A spin glass with unequal bonds on the square lattice, repeating every 20 sites

The infinite square lattice consists of the integer points (x, y), with metric R² = x² + y². Spins σ = ±1 have H = −Σ J σσ′, with bonds on the pairs at R² = 1. The couplings have periods (5,0) and (0,4). Counting x from 0 along each row, the rows y = 0 to 3 of a cell are abcde, fghij, klmno, pqrst. Two letters name a bond, which may cross into the next cell. Unless listed, J = 1.

Sample 1: J = −1 on bc; J = −2 on cd, et, gl, mn, pt; J = 2 on ab, ae, af, fj, ko, lm; J = −3 on ch; J = 3 on ap, di, ds, fk, hm, ij, kp, qr, st.
Sample 2: J = −1 on ab, cd, in; J = −2 on fg, mr; J = 2 on ae, ap, bc, gl, hm, lm, ns; J = −3 on lq, qr; J = 3 on cr, di, gh, jo, kl, kp, pt.
Sample 3: J = −1 on af, gl, hm, in, lq, ns; J = −2 on bg, kl, pt; J = 2 on ae, ap, de, fk, mn, qr, st; J = −3 on bq, cd, cr, et; J = 3 on ab, bc, hi, jo, mr, rs.
Sample 4: J = −1 on lq; J = −2 on hm, mr, pq; J = 2 on ab, ap, bc, bg, ch, ej, fj, fk, ot, pt; J = −3 on qr; J = 3 on ae, cd, et, jo, mn.

Bound each sample's ground-state energy per cell, E₀, over all configurations of the infinite lattice.

Per cell, E = −S + 2W, where S is the sum of the strengths |J|, and W is that sum over the broken (positive) terms. A loop with a negative product of J is frustrated: it must break a bond. If such loops are weighted so that those through each term add to at most its strength, their total weight is at most W. Those tried here repeat no letter, and loops must close in the infinite lattice.

Sample 1 has S = 71. Its shortest candidates have 4 terms (bcrq, cdsr, dets, fglk, ghml, hinm, kotp, mnsr), and the best weights give W ≥ 7. Breaking cr, de, fg, gh, hi, mr, ot in every cell would pay for these, but gives abglkf no break. Allowing up to 6, 8 terms (28, 100 candidates) gives 17/2, 9.
The certificate puts weight 1 on bcrq, dets, fglk, ghml, hinm, kotp, mnsr, dijets, afjidstp. So E₀ ≥ −71 + 2·9 = −53.
Setting σ = +1 only on c, t breaks cr, gl, mn, ot, st, so W = 9 and E₀ = −53. The shortest loops proved 78% of W. A ground state can break terms with spare strength only at zero density, and here these are ab, ae, af, ap, bg, cd, ch, di, fj, fk, hm, ij, jo, ko, kp, lm, lq, no, pq, qr.

Sample 2 has S = 67. Its shortest candidates have 4 terms (abqp, bcrq, cdih, cdsr, fglk, hinm, ijon, klqp, lmrq, mnsr), and the best weights give W ≥ 7. Breaking bq, cd, fk, in, mr, pq in every cell would pay for these, but gives fglkoj no break. Allowing up to 6 terms (26 candidates) gives 8.
The certificate puts weight 2 on lmrq; 1 on bcrq, cdsr, fglk, ijon, klqp, fglkoj. So E₀ ≥ −67 + 2·8 = −51.
Setting σ = +1 only on a, f, k, p, q, and reversing all spins with each step of (5,0), breaks bq, cd, in, kl, mr, so W = 8 and E₀ = −51. The shortest loops proved 88% of W. Strength is spare on ab, ae, af, ap, bc, bg, ch, cr, de, di, ej, et, gh, hi, hm, jo, kp, mn, ns, ot, pt, st.

Sample 3 has S = 70. Its shortest candidates have 4 terms (abqp, aejf, bchg, cdih, dets, ijon, kotp, lmrq, mnsr, nots), and the best weights give W ≥ 8. Breaking af, ch, ds, ij, ko, lm, ns, pq in every cell would pay for these, but gives abgfje no break. Allowing up to 6 terms (38 candidates) gives 9.
The certificate puts weight 1 on abqp, aejf, cdih, dets, ijon, kotp, lmrq, mnsr, cdetsr. So E₀ ≥ −70 + 2·9 = −52.
Setting σ = −1 only on d, f, g, h, i, j, k, o, p, and reversing all spins with each step of (0,4), breaks ch, de, ej, lq, no, ns, ot, pq, so W = 9 and E₀ = −52. The shortest loops proved 89% of W. Strength is spare on ab, ae, ap, bc, bg, bq, cd, cr, et, fg, fk, gh, gl, hi, hm, jo, kl, mn, mr, pt, qr, rs.

Sample 4 has S = 65. Its shortest candidates have 4 terms (abqp, bcrq, ghml, hinm, lmrq, mnsr), and the best weights give W ≥ 4. Breaking bq, hi, lm, ns in every cell would pay for these, but gives cdinmh no break. Allowing up to 6 terms (18 candidates) gives 5.
The certificate puts weight 1 on bcrq, lmrq, mnsr, cdinmh, hijonm. So E₀ ≥ −65 + 2·5 = −55.
Setting σ = +1 only on q breaks bq, hm, mr, so W = 5 and E₀ = −55. The shortest loops proved 80% of W.

All this took 0.3 s, with the cell's loops already listed.